A particle in a floor plan of eight rectangles

· A · ·
· B C ·
D E F G
· H · ·

The columns are 2, 1, 1 and 3 wide, and the rows, from the top, 4, 1, 1 and 2 high. Bound the lowest eigenvalue λ of the continuum −∇² in the lettered region, with ψ = 0 on its walls. Then bound the probabilities of some well-occupied rectangles.

Bounds, including those on probabilities, are rounded outwards (lower ones down, upper ones up). Gaps and the probabilities' ranges come from the printed bounds.

Enlarging the region lowers λ, so the enclosing 7×8 box gives λ ≥ π²(1/49 + 1/64) ≥ 0.3556. Rounding it into a disc of the same area 15 also lowers it (Faber–Krahn), so λ ≥ 2.4048²π/15 ≥ 1.211. Along a wall-to-wall chord of length ℓ, the kinetic energy is at least π²/ℓ² per unit probability. Summed over the axis-parallel chords through a point, 1/ℓ² is 1/64 + 1/49 = 113/3136 in E; 1/64 + 1/4 = 17/64 in B; 1/49 + 1/4 = 53/196 in F; 1/4 + 1/4 = 1/2 in C; 1/64 + 1 = 65/64 in A and H; 1/49 + 1 = 50/49 in D and G. So λ ≥ 113π²/3136 ≥ 0.3556.

The inscribed 2×2 rectangle BCEF gives λ ≤ π²/2 ≤ 4.935. A better trial state mixes the normalized ground states of three rectangles, each extended by zero: u₁ on BCEF (2×2, level 4.935), u₂ on ABEH (1×8, level 10.03) and u₃ on DEFG (7×1, level 10.08). Where they overlap, (∫uᵢuⱼ, ∫∇uᵢ·∇uⱼ) is (0.347, 0.913) for u₁u₂; (0.390, 1.05) for u₁u₃; (0.160, 0.0573) for u₂u₃. These are rounded to the safe side, and ψ = 5u₁ + u₂ + u₃ has ∫ψ² ≥ 34.69 and ∫|∇ψ|² ≤ 163.2296, so λ ≤ 4.706.

Hersch's method gives each shared edge its own number p, and adds p∫ψ² over that edge to the energy on one side and −p∫ψ² on the other, which changes nothing in total. Each rectangle then separates into intervals with these Robin coefficients at their ends (∞ at walls), and λ is at least the lowest rectangle's level. The table gives each interval's two coefficients and its ground state, with rounded constants and coordinates measured within the rectangle, and adds up the exact levels, each rounded down.

rectangle | x ends: ground state | y ends: ground state | level ≥
A | (∞, ∞): sin(πx) | (−2.4, ∞): sinh(2.40(4−y)) | 9.86 − 5.76 = 4.10
B | (∞, 0.3): sin(1.74x) | (−0.4, 2.4): sin(0.783(1−y) + 0.32) | 3.03 + 0.61 = 3.64
C | (−0.3, ∞): sin(1.35(1−x)) | (−0.3, ∞): sin(1.35(1−y)) | 1.82 + 1.82 = 3.64
D | (∞, −2.4): sinh(2.40x) | (∞, ∞): sin(πy) | −5.76 + 9.86 = 4.10
E | (2.4, 0.4): sin(1.35x + 0.51) | (2.4, 0.4): sin(1.35y + 0.51) | 1.81 + 1.81 = 3.62
F | (−0.4, 2.4): sin(0.783(1−x) + 0.32) | (∞, 0.3): sin(1.74y) | 0.61 + 3.03 = 3.64
G | (−2.4, ∞): sinh(2.40(3−x)) | (∞, ∞): sin(πy) | −5.76 + 9.86 = 4.10
H | (∞, ∞): sin(πx) | (∞, −2.4): sinh(2.40y) | 9.86 − 5.76 = 4.10

Hence λ ≥ 3.62, set by E. Subdividing tightens this. Each row below uses the optimal p on its grid for the lower bound, and Rayleigh–Ritz with piecewise biquadratic functions for the upper one. Graded parts grow as 1:3:5:… from both ends.

parts per side | numbers p | functions | lower | upper | gap/upper | time
1 | 8 | 17 | 3.67 | 4.21 | 13% | 5 ms
2 equal | 48 | 97 | 3.77 | 4.09 | 7.8% | 10 ms
4 equal | 224 | 449 | 3.88 | 4.05 | 4.2% | 20 ms
8 equal | 960 | 1921 | 3.958 | 4.033 | 1.9% | 70 ms
8 graded | 960 | 1921 | 3.992 | 4.025 | 0.82% | 80 ms
16 graded | 3968 | 7937 | 4.0139 | 4.0233 | 0.23% | 0.3 s

The certificate's 3.62 closes 86% of the gap between Faber–Krahn's 1.211 and the upper bound 4.0233.

Add a potential ±v where the ground state has probability P. As a trial state it gives λ(±v) ≤ λ ± vP, so with λ ≤ 4.0233, Hersch's lower bounds on λ(+v) and λ(−v) confine P.

place | v | λ(+v) ≥ | λ(−v) ≥ | proved range of P | best trial state
E | 0.5 | 4.1655 | 3.8363 | 28.4% to 37.4% | 32.8%
B | 1 | 4.2171 | 3.7617 | 19.3% to 26.2% | 22.7%
C | 1 | 4.1730 | 3.8152 | 14.9% to 20.9% | 17.9%